The mixture A₃B₂ in a two-dimensional trap, with Coulomb forces

Three bosons A of mass 1 and two bosons B of mass 6 move in ℝ², each with p²/2m + ½mx² (ħ = ω = 1). A pair at distance r has V = 4.5/r for AA, V = 3/r for AB and V = 2/r for BB. E is the ground-state energy.

Bounds, including those on the pairs' levels, are rounded outwards (lower ones down, upper ones up). The gap and its percentage come from the printed numbers.

The total mass is 3 + 12 = 15. Post's identity makes H − 1 a sum of pair terms ½wp² + ½kr² + V, with k = mm′/15 and w = (m + m′)²/(15mm′). Bazley's projection certifies their levels.
pair | number | k | w | √(wk) | first order | level ≥
AA | 3 | 1/15 | 4/15 | 0.1333 | 0.1333 + 5.6399 | 1.7728
AB | 6 | 2/5 | 49/90 | 0.4667 | 0.4667 + 4.9229 | 2.6984
BB | 1 | 12/5 | 4/15 | 0.8000 | 0.8000 + 6.1400 | 3.8706
So E ≥ 1 + 3 × 1.7728 + 6 × 2.6984 + 3.8706 = 26.3794.

The internal kinetic energy of A₃ and B₂ can be reshared, since any normalized mix of pᵢ − P/N, pⱼ − P′/N′ and two species' relative momentum is conjugate to r, with P and P′ their total momenta. A share s from N bosons of total mass M gives like pairs w = 4s/M, and n unlike pairs √w = Σ√(s(N − 1)²/Mn) + √((M + M′)²/15MM′n). A gives 0.21 (was 1/5) to AA and 0.79 (was 4/5) to AB; B gives 0.2 (was 1/5) to AB and 0.8 (was 4/5) to BB (0.53 s to optimize).
pair | w, rounded down | √(wk) | first order | level ≥
AA | 0.21 × 4/3 ≥ 0.28000 | 0.1366 | 0.1366 + 5.5715 | 1.7756
AB | [√(0.79 × 2/9) + √(0.2 × 1/72) + √(5/72)]² ≥ 0.54055 | 0.4650 | 0.4650 + 4.9318 | 2.6970
BB | 0.8 × 1/3 ≥ 0.26666 | 0.8000 | 0.8000 + 6.1400 | 3.8706
Now E ≥ 1 + 3 × 1.7756 + 6 × 2.6970 + 3.8706 = 26.3794.

From above take exp(−½Σar²), with a = −0.085 for AA, 0.19 for AB and 0.47 for BB. A pair has ⟨r²⟩ = R and ⟨1/r⟩ = √(π/R), where R is its resistance in a network of conductances a. Modes within A have stiffness −3 × 0.085 + 2 × 0.19 = 0.125 and within B have stiffness 3 × 0.19 + 2 × 0.47 = 1.51. Energies are rounded up.
pair | R | (1/2)a(1/m + 1/m′) | (1/2)kR | ⟨V⟩ | all such pairs
AA | 2/0.125 ≈ 16.00 | −0.0850 | 0.5334 | 1.9941 | 7.3275
AB | (2/3)/0.125 + (1/2)/1.51 + 1/1.140 ≈ 6.542 | 0.1109 | 1.3084 | 2.0790 | 20.9898
BB | 2/1.51 ≈ 1.324503 | 0.0784 | 1.5895 | 3.0802 | 4.7481
With the centre of mass, E ≤ 34.0654.

So 26.3794 ≤ E ≤ 34.0654. The gap 7.6860 is 36% of the trial state's Σ|⟨V⟩| = 21.5, and resharing gained nothing. Gaussians of the unrounded widths overshoot the reshared levels by totals of 2.2819 for AA, 4.3903 for AB and 0.8998 for BB, leaving 0.1140 for the trial state's extra kinetic energy and rounding.

Scaling every V gives:
V for AB | A's share to AB | Post | reshared | upper
0.6/r | 0.77 | 11.807 | 11.808 | 13.280
12/r | 0.8 | 59.772 | 59.772 | 83.106